Ground state of 32 particles with the Riesz repulsion 1/r⁴ in a hard-walled ball

32 identical classical particles are confined to the ball ρ ≤ 1 in 3 dimensions. Each of the 496 pairs adds v = 1/r⁴, with r the straight-line distance. Enclose the lowest energy E₀ over all configurations.

Bounds are rounded outwards (lower ones down, upper ones up). Gaps come from the printed bounds.

The tangent in r² at r = 1.44 gives v ≥ 0.6977 − 0.22432r² (rounded outwards). All points lie in a ball of squared radius 1, so Σ_pairs r² ≤ 1024, and E₀ ≥ 116.

The best of 600 numerical descents (point group D2), with its particles grouped by ρ, and with distances and energies from the unrounded positions:
particles | ρ | nearest r | Σv within
2 | 0.306 | 0.611 | 7.16
30 | 1 | 0.64 to 0.66 | 483.91
Pairs between rows add 72.45. The total, verified and rounded up, gives E₀ ≤ 564.

Let K(x, x′) = Σ_m K_m(ρ, ρ′) P_m(cos γ), with Legendre polynomials of the angle γ at the centre. If each K_m is a positive semidefinite form in a few functions of ρ, then Σ_ij K, with i = j included, is a sum of squares. Subtracting it and sharing the one-body terms among the pairs gives E₀ ≥ 496 min [v − 2K(x, x′) + W(x) + W(x′)] with W = −K(x, x)/31. With functions adapted to the trial configuration above, a semidefinite program picks K at sampled positions, and the minimum is then bounded rigorously on small cells that cover all positions. Its dual, the relaxed optimum, is a pair distribution that no configuration need have. The table gives its (uncertified) particle count and mean ρ in zones cut midway between the rows above. Gaps are relative to 32a|v′(a)| = 773, with a = 0.638 the median nearest distance.
functions for m = 0, 1, … | relaxed optimum | lower bound | gap | seconds
3 1 1 1 | 0.04 at 0.37, 31.96 at 1 | 296 | 35% | 6.3
4 3 2 2 1 1 | 1 at ≈0, 31 at 1 | 458 | 14% | 6.5
5 3 3 2 2 1 1 1 1 | 1.15 at 0.09, 30.85 at 1 | 550 | 1.8% | 7.2
6 4 4 3 3 2 2 1 1 1 1 0 1 | 1.59 at 0.23, 30.41 at 1 | 552 | 1.6% | 8.5
7 5 4 4 4 3 3 2 3 2 2 1 1 | 1.81 at 0.27, 30.19 at 1 | 552 | 1.6% | 8.5

A harmonic costs nothing on a thin shell where its own sum vanishes. On the trial's largest row, the unrounded angles give Σ_ij P_m(cos γ) = 0, 0.1, 0.02, 0.03, 0.17, 0.62, 0.09, 2.83, 59.91, 154.89, 23.62, 11.68 for m = 1 to 12. Of the best kernel's gap of 12 (with shares from unrounded values), 20% is the trial's Σ_ij K, led by m = 6 (6%), m = 8 (4%) and m = 9 (3%). Passing from sampled positions to whole cells loses 6%, and the rest is pairs above the minimum.

The number n of particles with ρ < 0.65625 is 2 in the trial and 1.81 in the best kernel's relaxed optimum. Once n is fixed, pairs with two, one or no particles there can have separate minima. For n = 2 a new kernel gives 1 × 0.297 + 60 × 1.247 + 435 × 1.098 ≥ 552. One more kernel is made for n = 0 to 1 together and one for n = 3 to 32 together (26 s in all), and each n takes the best bound from any kernel, the earlier ones included:
n | E, at least
0 | 569
1 | 553
2 | 552
3 | 560
4 | 569
5 to 32 | 579
Bounds above 564 rule out all but n = 1 to 3 for a ground state. In all, 552 ≤ E₀ ≤ 564, a gap of 1.6% against the tangent's 58%.